Raising a lower bound with T1 and T2 operators, a few at a time: one C–F σ bond and two lone pairs of difluorocarbene, with one electron removed

Difluorocarbene (CF₂, SMILES F[C]F, with its heavy atoms numbered from the left). It lies in the yz plane. Bond lengths in Å: F1–C 1.30. We keep 6 electrons in 4 localized RHF/6-31G* orbitals, and freeze the other 18. Filled in the mean field: 1 = σ(F1–C), 2 = px(F1), 3 = p(F1). Empty: 4 = σ*(F1–C).

Let a_p and b_p remove an up and a down electron from orbital p, and E_pq = a_p†a_q + b_p†b_q. Then H = Σ h_pq E_pq + ½ Σ (pq|rs) (E_pq E_rs − δ_qr E_ps) is defined by these rounded integrals, with h_pq = h_qp and (pq|rs) = (qp|rs) = (rs|pq). Any others are set to zero. That can drop small repulsion integrals, apart from their mean field, which we add to h. With that and the rounding, this H is only a model of the active space. Energies are in millihartree.
h11 = −5203, h22 = −4529, h33 = −4619, h44 = −3007, h13 = −5, h14 = −828, h34 = 36
(11|11) = 981, (11|22) = 761, (11|33) = 774, (11|44) = 727, (22|22) = 836, (22|33) = 783, (22|44) = 575, (33|33) = 900, (33|44) = 577, (44|44) = 657
(12|12) = 82, (13|13) = 79, (14|14) = 174, (23|23) = 42, (24|24) = 26, (34|34) = 26
(11|14) = 149, (11|34) = −7, (22|14) = 175, (22|34) = −8, (33|13) = −2, (33|14) = 195, (33|34) = −9, (44|14) = 25, (44|34) = −3
(12|24) = 27, (13|14) = −2, (13|34) = 34, (14|34) = −4

Here we take one electron away, and keep the same orbitals and geometry.

E₀ is the lowest energy of this finite-basis H for 5 electrons with total spin 1/2. ⟨H⟩ is linear in the moments γ_pq = ⟨E_pq⟩ and Γ(pq|rs) = ⟨E_pq E_rs⟩ − δ_qr γ_ps, the spin-free one- and two-electron reduced density matrices (RDMs). As H is real, we can take the state to be real, with γ_pq = γ_qp and Γ(pq|rs) = Γ(rs|pq) = Γ(qp|sr). Minimizing ⟨H⟩ over all values of the moments that meet a chosen set of necessary conditions is a semidefinite program, and gives a lower bound (the variational 2-RDM method, or bootstrap).

Our operators are the excitations E_pq, the triplet excitations M_pq = √6 b_p†a_q, the singlet pairs S_pq = b_q a_p + b_p a_q, the triplet pairs T_pq = √6 a_q a_p, the hole pairs S† and T†, and c_p = √2 a_p and c†. The square roots only clear fractions. Averaging a state over all directions of its spin leaves γ and Γ unchanged, so we always do so, for trial states too. Then γ and Γ determine the averages of our operators' products, through ⟨a_p†a_q⟩ = γ_pq/2, ⟨a_p†b_r†b_s a_q⟩ = [2Γ(pq|rs) + Γ(ps|rq)]/6 and ⟨a_p†a_r†a_s a_q⟩ = [Γ(pq|rs) − Γ(ps|rq)]/6, and the same with a and b exchanged.

The N-representability conditions that we impose are:
- Sum rules, two for the number of electrons and one for the total spin: Σ γ_pp = 5, Σ_r Γ(pq|rr) = 4γ_pq and Σ Γ(pq|qp) = −4.
- The square O†O has ⟨O†O⟩ ≥ 0 for every real combination O of the operators in a chosen basis, so that their moment matrix ⟨A†B⟩ is positive semidefinite. It has a block for each type of operator, and the constant 1 counts as type E. Complete blocks give the P (S, T), Q (S†, T†) and G (E, M) conditions.

For a cubic operator O, the three-body terms cancel in the anticommutator {O†, O} = O†O + OO†, which we take as its square. So ⟨{O†, O}⟩ ≥ 0 is one more condition on the same moments (Erdahl). Cubic operators in the basis get blocks of their own, with entries ⟨{A†, B}⟩. The blocks Ec and Ma hold the products E_pq c_r (spin 1/2) and M_pq a_r (spin 3/2), and if complete they give the T2 condition. Sc and Ta hold S_pq c_r (spin 1/2) and T_pq a_r (spin 3/2), and give T1. Not all are independent, as S_pq c_r + S_qr c_p + S_rp c_q = 0. As in the T2′ condition, block Ec can also take linear operators L′ and L″, through ⟨(O + L′)†(O + L′) + (O + L″)(O + L″)†⟩ ≥ 0. We still write this as ⟨{O†, O}⟩, counting L′ and L″ among O's terms and marking them, as in c1′ and c1″.

This H is small enough to diagonalize, so we do that first. To make a trial state, we take the main kets of the exact lowest state, and optimize and round their amplitudes. This trial state, which we don't normalize, gives an upper bound. In its kets, pq creates the singlet pair a_p†b_q† + a_q†b_p†, pp creates a_p†b_p†, and a lone p creates a_p†.
ψ = 500|11 22 3⟩ + 44|14 22 3⟩ − 18|22 44 3⟩ − 11|13 22 4⟩ − 6|22 33 1⟩ − 4|11 22 4⟩ − 4|11 44 3⟩
Its energy is U ≈ −16436.078, and its correlation energy, counted from the determinant of its most occupied natural orbitals, is 7.7. The orbitals hold 1.98, 2.00, 1.00 and 0.02 electrons. By the gap we mean U minus the lower bound, and by a gain or loss a rise or fall of the lower bound. We also use E₀ to judge our progress and decide when to stop.

We start with every linear and quadratic operator in the basis. The bound is then −16436.759.

At each step we look for single operators or small groups that would rule out the current minimizer, and shortlist them, mainly by cheap estimates that use ψ. We try each candidate by solving again, and keep the one that raises the bound most per operator. Those that we show or work through are picked afterwards: the winner, and a sample that favours large gains and violations. Choices are made before rounding, and ties or very near ties are broken arbitrarily. Gains, losses and computed bounds follow from the rounded gaps, so a very small gain or loss shows as zero. Moments, matrix entries, weights and other diagnostics are each rounded from unrounded values, so they can disagree in the last digits, or show as zero when small. Numbers are computed in floating point unless they are called proved. Proved bounds are rounded outwards, and the windows between them come from the printed numbers, as do percentages. By the minimizer we mean the optimal moments, taken near their analytic centre if they aren't unique.

The dual solution is a certificate: it writes ⟨H⟩ as the bound plus nonnegative terms, such as weighted squares. A term's slack is its value in ψ, so the slacks add up to the gap and show where the bound, or ψ, falls short. In a tight certificate, an operator's square can therefore have a large weight only if the operator nearly annihilates ψ. A certificate's split into squares isn't unique, so squares that we quote in different places can come from different splits. If a square averages to −v at the minimizer, forcing it up to zero should raise the bound by about kv²/2, where k is its stiffness. A new operator often gains more than that, since it allows other squares too. One extra solve gives the stiffness of every square: 1/k = gᵀ(∇²Φ)⁻¹g, where g is the gradient of that average with respect to the independent moments, and Φ = −μ Σ log det is the interior-point solver's barrier, summed over the blocks and scalar inequalities, at the central path's point with μ = gap/200.

Step 1. The gap is 0.681. We try 22 candidates, and show 12.
Slack in each block or other part of the certificate, leaving out any that rounds to zero: E 0.01, M 0.32, S 0.02, S† 0.27, T† 0.06.
(a) The minimizer has Γ(44|44) = 0.0037 (0.0027 in ψ) and Γ(13|34) = −0.135 (−0.127 in ψ; coefficient 68 in ⟨H⟩, counting every term with this moment). For A = M41a4 and B = M33a4,
⟨{A†, A}⟩ = 3γ44 − Γ(11|44) − 2Γ(14|41) − 3Γ(44|44) = 0.0007
⟨{A†, B}⟩ = −2Γ(13|34) − Γ(14|33) = 0.084, ⟨{B†, B}⟩ = 3γ33 − 3Γ(33|33) − Γ(33|44) − 2Γ(34|43) = 2.99
So O = A − 0.03B has ⟨{O†, O}⟩ = −0.0016, against 0.0017 in ψ.
Adding M33a4 and M41a4 would give the enlarged matrix the lowest eigenvalue −0.0017, whose eigenvector's square has stiffness 100000, which suggests a gain of 0.14. They gain 0.113, though neither helps alone.
(b) For A = E21c4, B = E24c1 and C = E42c1,
⟨{A†, A}⟩ = 2γ22 + Γ(11|44) + 2Γ(12|21) − Γ(22|44) = 0.017
⟨{A†, B}⟩ = −γ22 − Γ(12|21) + Γ(14|41) − Γ(24|42) = 0.0209, ⟨{B†, B}⟩ = 2γ22 − Γ(11|22) + Γ(11|44) + 2Γ(24|42) = 0.019
⟨{A†, C}⟩ = −Γ(24|24) = 0.04, ⟨{B†, C}⟩ = 2Γ(24|24) = −0.08, ⟨{C†, C}⟩ = 2γ44 + Γ(11|22) − Γ(11|44) + 2Γ(24|42) = 3.93
So O = A − B − 0.03C has ⟨{O†, O}⟩ = −0.0095, against 0.0052 in ψ.
Adding E21c4, E24c1 and E42c1 would give eigenvalue −0.0049 and stiffness 7300, so we expect 0.088. They gain 0.037, though none of them helps alone.
(c) The minimizer has Γ(24|24) = −0.039 (−0.016 in ψ; coefficient 26 in ⟨H⟩) and γ44 = 0.02289 (0.02262 in ψ). For A = S44c1 and B = S22c1,
⟨{A†, A}⟩ = 8 − 4γ11 − 8γ44 + 4Γ(11|44) + 4Γ(44|44) = 0.0022
⟨{A†, B}⟩ = 4Γ(24|24) = −0.158, ⟨{B†, B}⟩ = 8 − 4γ11 − 8γ22 + 4Γ(11|22) + 4Γ(22|22) = 7.87
So O = A + 0.02B has ⟨{O†, O}⟩ = −0.0010, against 0.0017 in ψ.
Adding S22c1 and S44c1 would give eigenvalue −0.0010 and stiffness 35000, so we expect 0.018. They gain 0.016, though neither helps alone.
Gains from other candidates: E21c4 and E24c1 → 0.013; E21c4 and E24c4 → 0.020; E24c1 and E24c4 → 0.002; M11a3, M22a3 and M43a4 → 0.083; M11a3 and M43a4 → 0.083; M31a4 → 0.011; S11c2 and S12c4 → 0.056; S12c4 and S24c1 → 0.041; T13a4 → 0.008.
We keep M33a4 and M41a4.

Step 2. The gap is 0.568. We try 22 candidates, and show 6.
Terms with most slack, taking at most one from each block: the square of M41a4 − 0.03 M33a4 with weight 120 has 0.19; the square of S13† − 0.59 S14† − 0.19 S33† + 0.13 S34† + … with weight 54 has 0.12; the square of S14 − 0.97 S44 − 0.14 S11 − 0.03 S33 + … with weight 135 has 0.05.
The off-diagonal moments that lower the minimizer's energy most, relative to ψ, are Γ(14|14) = −0.0731 (−0.0705 in ψ; coefficient 174 in ⟨H⟩), Γ(14|33) = 0.1857 (0.1868 in ψ; coefficient 390 in ⟨H⟩), Γ(24|24) = −0.031 (−0.016 in ψ; coefficient 26 in ⟨H⟩) and Γ(13|34) = −0.133 (−0.127 in ψ; coefficient 68 in ⟨H⟩).
The minimizer has Γ(33|44) = 0.026 (0.023 in ψ). For A = M11a3 and B = M43a4,
⟨{A†, A}⟩ = 3γ11 − 3Γ(11|11) − Γ(11|33) − 2Γ(13|31) = 0.0417
⟨{A†, B}⟩ = Γ(11|44) + 2Γ(14|41) = 0.0569, ⟨{B†, B}⟩ = 3γ44 − Γ(33|44) − 2Γ(34|43) − 3Γ(44|44) = 0.0707
So O = A − 0.8B has ⟨{O†, O}⟩ = −0.0041, against 0.00054 in ψ.
Adding M11a3 and M43a4 would give eigenvalue −0.0027 and stiffness 20000, so we expect 0.073. They gain 0.071, and separately they gain 0.009 and 0.012.
Other candidates:
add | lowest eigenvector of the enlarged matrix | eigenvalue −v | eigenvector's square in ψ | k | kv²/2 | gain
E21c4, E24c4 | E21c4 + 0.1 E24c4 | −0.0018 | 0.0012 | 24000 | 0.039 | 0.017
M31a3 | M41a4 − 0.03 M33a4 − 0.005 M31a3 | −0.000065 | 0.0015 | 4500000 | 0.010 | 0.008
M41a3 | M41a4 − 0.03 M33a4 + 0.012 M41a3 | −0.00041 | 0.0014 | 290000 | 0.024 | 0.036
S12c4, S24c1 | 0.7 S12c4 − 0.7 S24c1 | −0.0037 | 0.0016 | 5400 | 0.037 | 0.020
T13a4 | T13a4 | −0.0015 | 0.00019 | 21000 | 0.024 | 0.015
We keep M41a3, which takes two electrons from σ(F1–C) and p(F1) and puts one into σ*(F1–C). The new certificate has M41a3 in the square of M41a4 − 0.03 M33a4 + 0.008 M41a3, with weight 140, and its cross terms with M41a3 supply −2.1 of the coefficient −4 of Γ(13|41) in ⟨H⟩.

Step 3. The gap is 0.532. We try 22 candidates, and show 5.
Gains from some candidates: E21c4 and E24c4 → 0.022; M11a3 and M43a4 → 0.048; S11c2 and S12c4 → 0.041; S11c2 and S14c2 → 0.040; S12c4 and S24c1 → 0.018.
A larger group can help where its members can't. So when progress is slow, we may also add many of a block's operators at once, and repeatedly drop those that the certificate needs least. Of the groups along the way that are small enough for one step (never over 14) and keep over 15% of the gain that the pruning starts with, we take the one that gains most per operator. Blocks that are hardly violated or lack fewer than four operators are left out. A dash means that the operators added gain too little to be worth pruning, or that pruning left no such group. In block Ec the pruning starts from only 64 of the missing operators.
block | lowest eigenvalue if complete | missing operators | gain from all | group left by pruning | its gain | per operator
Ec | −0.0069 | 72 | 0.519 | E11c3, E11c4, E13c1, E13c4, E14c1, E14c3, E14c4, E22c4, E31c3, E41c1, E41c3, E42c2, E43c1, c4′ | 0.372 | 0.027
Ma | −0.0031 | 21 | 0.135 | M11a3, M43a4 | 0.048 | 0.024
Sc | −0.0048 | 24 | 0.410 | S11c2, S11c3, S11c4, S12c4, S13c4, S14c2, S14c3, S22c1, S22c4, S44c1, S44c3 | 0.320 | 0.029
Ta | −0.0013 | 4 | 0.014 | – | – | –
We keep S11c2, S11c3, S11c4, S12c4, S13c4, S14c2, S14c3, S22c1, S22c4, S44c1 and S44c3.

Step 4. The gap is 0.212. We try 19 candidates, and show 9.
Slack by part: E 0.001, M 0.014, S 0.005, S† 0.021, T† 0.001, Sc 0.170.
The minimizer has Γ(22|44) = 0.0440 (0.0450 in ψ). For A = S12c4, B = S14c2 and C = S23c1,
⟨{A†, A}⟩ = 4 − 2γ11 − 2γ22 − 2γ44 + 2Γ(11|22) + Γ(11|44) + 2Γ(12|21) + Γ(22|44) = 0.01920
⟨{A†, B}⟩ = −2 + γ11 + γ22 + γ44 − Γ(11|22) − Γ(11|44) − Γ(12|21) − Γ(14|41) + Γ(24|42) = −0.03840, ⟨{B†, B}⟩ = 4 − 2γ11 − 2γ22 − 2γ44 + Γ(11|22) + 2Γ(11|44) + 2Γ(14|41) + Γ(22|44) = 0.0768
⟨{A†, C}⟩ = γ34 + Γ(13|41) − Γ(22|34) − Γ(23|42) = 0.015, ⟨{B†, C}⟩ = γ34 − Γ(11|34) − Γ(13|41) − Γ(22|34) − Γ(23|42) = 0.010, ⟨{C†, C}⟩ = 4 − 2γ11 − 2γ22 − 2γ33 + Γ(11|22) + Γ(11|33) + 2Γ(22|33) + 2Γ(23|32) = 1.98
So O = A + 0.5B − 0.01C has ⟨{O†, O}⟩ = −0.00020, against 0.00076 in ψ.
Adding S23c1 would give eigenvalue −0.00018 and stiffness 2000000, so we expect 0.032. It gains 0.027.
Other candidates:
add | eigenvector | −v | in ψ | k | kv²/2 | gain
M11a3, M22a3, M43a4 | 0.7 M11a3 − 0.6 M43a4 − 0.3 M22a3 + 0.09 M41a4 + … | −0.00091 | 0.00024 | 26000 | 0.011 | 0.063
M13a4, M22a3, M43a4 | M43a4 + 0.2 M22a3 − 0.1 M13a4 + 0.1 M41a3 + … | −0.0010 | 0.00008 | 77000 | 0.039 | 0.109
M13a4, M43a4 | M43a4 − 0.1 M13a4 + 0.1 M41a3 − 0.04 M41a4 + … | −0.00088 | 0.000086 | 340000 | 0.13 | 0.107
S12c3 | 0.9 S12c4 − 0.4 S14c2 + 0.09 S11c2 + 0.015 S12c3 | −0.00043 | 0.00065 | 330000 | 0.031 | 0.031
S22c3 | S11c4 − 0.2 S22c4 − 0.1 S44c1 − 0.003 S22c3 + … | −0.000034 | 0.00031 | 2100000 | 0.001 | 0.002
S23c4 | 0.9 S12c4 + 0.4 S14c2 − 0.09 S23c4 + … | −0.00017 | 0.00064 | 1800000 | 0.026 | 0.022
S44c2 | 0.9 S44c2 + 0.4 S14c2 − 0.3 S12c4 + … | −0.00067 | 0.00011 | 280 | <0.001 | 0.004
T13a4 | T13a4 | −0.00013 | 0.00019 | 370000 | 0.003 | 0.006
We keep M13a4 and M43a4.

Step 5. The gap is 0.105. We try 23 candidates, and show 8.
Slack by part: E 0.004, M 0.012, S 0.002, S† 0.007, T† 0.008, Ma 0.007, Sc 0.065.
Terms with most slack: the square of S11c4 + 0.6 S44c1 − 0.34 S14c3 − 0.33 S22c4 + … with weight 24 has 0.022; the square of M14 − 0.13 M11 + 0.12 M44 − 0.06 M41 + … with weight 375 has 0.012; the square of T23† − 0.05 T24† + … with weight 44 has 0.008.
(a) The minimizer has Γ(22|44) = 0.0418 (0.0450 in ψ). For A = S14c2, B = S11c2 and C = S13c2,
⟨{A†, A}⟩ = 4 − 2γ11 − 2γ22 − 2γ44 + Γ(11|22) + 2Γ(11|44) + 2Γ(14|41) + Γ(22|44) = 0.07694
⟨{A†, B}⟩ = −4γ14 + 4Γ(11|14) + 2Γ(14|22) = 0.7762, ⟨{B†, B}⟩ = 8 − 8γ11 − 4γ22 + 4Γ(11|11) + 4Γ(11|22) = 7.831
⟨{A†, C}⟩ = −2γ34 + 2Γ(11|34) + 2Γ(13|41) + Γ(22|34) = −0.017, ⟨{B†, C}⟩ = −4γ13 + 4Γ(11|13) + 2Γ(13|22) = 0.05, ⟨{C†, C}⟩ = 4 − 2γ11 − 2γ22 − 2γ33 + Γ(11|22) + 2Γ(11|33) + 2Γ(13|31) + Γ(22|33) = 1.99
So O = A − 0.1B + 0.01C has ⟨{O†, O}⟩ = −0.00023, against 0.000015 in ψ.
Adding S13c2 would give eigenvalue −0.00030 and stiffness 530000, so we expect 0.024. It gains 0.028.
(b) The minimizer has Γ(22|44) = 0.0418 (0.0450 in ψ). For A = S44c2 and B = S11c2,
⟨{A†, A}⟩ = 8 − 4γ22 − 8γ44 + 4Γ(22|44) + 4Γ(44|44) = 0.0079
⟨{A†, B}⟩ = 4Γ(14|14) = −0.287, ⟨{B†, B}⟩ = 8 − 8γ11 − 4γ22 + 4Γ(11|11) + 4Γ(11|22) = 7.83
So O = A + 0.04B has ⟨{O†, O}⟩ = −0.0025, against 0.00013 in ψ.
Adding S44c2 would give eigenvalue −0.0026 and stiffness 140, so we expect less than 0.001. It gains 0.007.
Gains from other candidates: E21c1 and E24c4 → 0.000; M11a3 and M31a3 → 0.014; M11a3 and M31a4 → 0.009; M12a4, M32a3 and M41a2 → 0.001; S12c3 → 0.012; S33c1 → 0.003.
We keep S13c2, which takes three electrons from σ(F1–C), px(F1) and p(F1). The new certificate has S13c2 in the square of S14c2 − 0.11 S12c4 − 0.1 S11c2 + 0.008 S13c2, with weight 143.

Step 6. The gap is 0.077. We try 20 candidates, and show 7.
(a) The minimizer has Γ(11|33) = 1.986 (1.977 in ψ). For A = M11a3, B = M43a4 and C = M31a3,
⟨{A†, A}⟩ = 3γ11 − 3Γ(11|11) − Γ(11|33) − 2Γ(13|31) = 0.04607
⟨{A†, B}⟩ = Γ(11|44) + 2Γ(14|41) = 0.05719, ⟨{B†, B}⟩ = 3γ44 − Γ(33|44) − 2Γ(34|43) − 3Γ(44|44) = 0.07105
⟨{A†, C}⟩ = 3γ13 − 3Γ(11|13) − 3Γ(13|33) = −0.035, ⟨{B†, C}⟩ = Γ(13|44) + 2Γ(14|43) = −0.002, ⟨{C†, C}⟩ = 3γ33 − Γ(11|33) − 2Γ(13|31) − 3Γ(33|33) = 2.97
So O = A − 0.8B + 0.01C has ⟨{O†, O}⟩ = −0.00033, against 0.00017 in ψ.
Adding M11a3 and M31a3 would give eigenvalue −0.00040 and stiffness 140000, so we expect 0.011. They gain 0.015, and separately they gain 0.006 and 0.001.
(b) For A = S14c2, B = S12c4, C = S44c2 and D = S11c2,
⟨{A†, A}⟩ = 4 − 2γ11 − 2γ22 − 2γ44 + Γ(11|22) + 2Γ(11|44) + 2Γ(14|41) + Γ(22|44) = 0.07694
⟨{A†, B}⟩ = −2 + γ11 + γ22 + γ44 − Γ(11|22) − Γ(11|44) − Γ(12|21) − Γ(14|41) + Γ(24|42) = −0.03851, ⟨{B†, B}⟩ = 4 − 2γ11 − 2γ22 − 2γ44 + 2Γ(11|22) + Γ(11|44) + 2Γ(12|21) + Γ(22|44) = 0.01943
⟨{A†, C}⟩ = −4γ14 + 2Γ(14|22) + 4Γ(14|44) = −0.03020, ⟨{B†, C}⟩ = 2γ14 − 2Γ(12|24) − 2Γ(14|22) − 2Γ(14|44) = 0.01568, ⟨{C†, C}⟩ = 8 − 4γ22 − 8γ44 + 4Γ(22|44) + 4Γ(44|44) = 0.0200
⟨{A†, D}⟩ = −4γ14 + 4Γ(11|14) + 2Γ(14|22) = 0.7750, ⟨{B†, D}⟩ = 2γ14 − 2Γ(11|14) + 2Γ(12|24) = −0.3881, ⟨{C†, D}⟩ = 4Γ(14|14) = −0.2867, ⟨{D†, D}⟩ = 8 − 8γ11 − 4γ22 + 4Γ(11|11) + 4Γ(11|22) = 7.819
So O = A − 0.7B + 0.3C − 0.12D has ⟨{O†, O}⟩ = −0.00050, against 0.00069 in ψ.
Adding S44c2 would give eigenvalue −0.00049 and stiffness 150000, so we expect 0.018. It gains 0.015.
Gains from other candidates: E22c4, E31c4 and E34c1 → 0.000; M11a3 → 0.006; M11a3 and M11a4 → 0.007; S22c3 → 0.001; S33c1 → 0.006.
We keep S44c2, which takes three electrons from px(F1) and σ*(F1–C). Since S44c2 takes an electron from the nearly empty σ*(F1–C), and its adjoint puts an electron into the nearly full px(F1), both nearly annihilate ψ, and its square averages to only 0.010 there. The new certificate has S44c2 in the square of S14c2 + 0.22 S44c2 − 0.18 S12c4 − 0.1 S11c2 + …, with weight 46.

With 18 operators added, the bound is −16436.140 and the gap is 0.062. We stop here, because little is left to gain in this way.

To judge what completing one block would gain, we can add up kv²/2 over the negative eigenvectors that it would have at the last minimizer:
block | lowest eigenvalue | Σ kv²/2 | gain
Ec | −0.0055 | 0.063 | 0.049
Ma | −0.00029 | 0.008 | 0.012
Sc | −0.00018 | 0.002 | 0.003
Ta | 0.0001 | 0 | 0.000
Completing every cubic block would leave a gap of 0.013.

To see which of the first 5 choices still matter, we take each out of the final basis in turn:
operators | gain when added | loss if removed now
M33a4, M41a4 | 0.113 | 0.039
M41a3 | 0.036 | 0.085
S11c2, S11c3, S11c4, S12c4, S13c4, S14c2, S14c3, S22c1, S22c4, S44c1, S44c3 | 0.320 | 0.440
M13a4, M43a4 | 0.107 | 0.085
S13c2 | 0.028 | 0.036

Call an orbital full if it holds over 1.5 electrons in ψ, empty if under 0.5, and otherwise half-full. This is what the bound loses when a whole class of operators is taken out of the basis, leaving aside the constant and any linear operators:
block | takes electrons from | puts them into | operators | loss
Ma | empty, half-full | full | 1 | 0.085
Ma | empty, half-full | half-full | 1 | 0.021
Ma | full, half-full | empty | 1 | 0.085
Ma | empty, full | empty | 1 | 0.000
Ma | empty, half-full | empty | 1 | 0.085
Sc | full, full, full | – | 2 | 0.156
Sc | full, full, half-full | – | 2 | 0.080
Sc | empty, full, full | – | 4 | 0.171
Sc | empty, full, half-full | – | 2 | 0.204
Sc | empty, empty, full | – | 2 | 0.108
Sc | empty, empty, half-full | – | 1 | 0.049

A cheaper search takes the candidate with the highest score per operator at each step, without trying the others. Let −v be the lowest eigenvalue that the candidate's block would have at the minimizer, and s the average in ψ of that eigenvector's square. To offset the factors √6, we divide the violations in blocks Ma and Ta by 1.5 before comparing them. From the same start, each score picks up to 14 operators, and stops sooner if it finds no candidate that fits. These are its picks, and the gap after each:
By the violation v: S12c4 and S24c1 → 0.640; E31c4 and E34c1 → 0.559; E31c1 and E34c4 → 0.478; S11c2 → 0.410; S44c2 → 0.400; S11c3, S11c4, S22c1 and S22c4 → 0.342; S13c4 and S34c1 → 0.272.
By the relative violation v/(v + s): T13a4 → 0.673; S13c4 and S34c1 → 0.607; S11c3 and S44c3 → 0.563; M31a4 → 0.552; M33a4 → 0.533; M31a3 → 0.506; S11c2 and S14c2 → 0.441; S13c2 → 0.423; S44c2 → 0.353; S12c4 → 0.249; S33c2 → 0.249.
By their product v²/(v + s): S12c4 and S24c1 → 0.640; S13c4 and S34c1 → 0.543; S11c3 and S44c3 → 0.423; S11c2 → 0.348; S44c2 → 0.340; S11c4, S22c1 and S22c4 → 0.224; S44c1 → 0.208; S33c1 → 0.204; S13c2 → 0.140.
By the estimate kv²/2, capped at gap × v/(v + s): S11c2 and S12c4 → 0.625; S13c4 and S34c1 → 0.508; M13a4, M41a3 and M43a4 → 0.314; M11a3 → 0.261; M31a4 → 0.208; S12c3 → 0.194; S11c3, S11c4, S22c1 and S22c4 → 0.151.
The search above, which also added many operators at once and pruned them, left 0.212 after 14 operators.

The sum-of-squares certificate for the conditions that we chose, rounded to rational numbers and verified in exact arithmetic, proves E₀ ≥ −16436.141. These are some of its main squares:
weight | operator | slack
389 | M14 − 0.12 M11 + 0.11 M44 − 0.06 M41 + … | 0.012
178 | S14c2 − 0.1 S11c2 − 0.09 S12c4 + 0.06 S44c2 + … | 0.001
155 | S13c4 + 0.89 S14c3 + … | 0.018
151 | M43a4 − 0.11 M13a4 + 0.11 M41a3 − 0.04 M41a4 + … | 0.002
118 | S44c1 + 0.27 S11c4 − 0.05 S22c4 + … | 0.003
24 | S11c4 − 0.31 S22c4 − 0.16 S14c3 + 0.03 S22c1 + … | 0.015
To see why M43a4 and M41a3 go together, note that M43a4|14 22 3⟩ = −M41a3|11 22 3⟩ and M43a4|13 22 4⟩ = M41a3|11 22 3⟩. In ψ, |14 22 3⟩, |13 22 4⟩ and |11 22 3⟩ have amplitudes 44, −11 and 500, so they cancel in M43a4 + 0.11 M41a3. Its square averages to 0.033 in ψ, against 0.071 for M43a4 alone.
Since S44c1 takes an electron from the nearly empty σ*(F1–C), and its adjoint puts an electron into the nearly full σ(F1–C), both nearly annihilate ψ, and its square averages to only 0.0011 there.
Note that S22c4|14 22 3⟩ = S22c1|11 22 3⟩. These kets have amplitudes 44 and 500 in ψ, so they cancel in S22c4 − 0.088 S22c1. Its square averages to 0.020 in ψ, against 0.090 for S22c4 alone.

With the trial state, we have proved −16436.141 ≤ E₀ ≤ −16436.078, a window of 0.063, or 0.82% of ψ's correlation energy. Our earlier diagonalization gave E₀ ≈ −16436.091, so the lower bound is off by 0.050 and the upper by 0.013.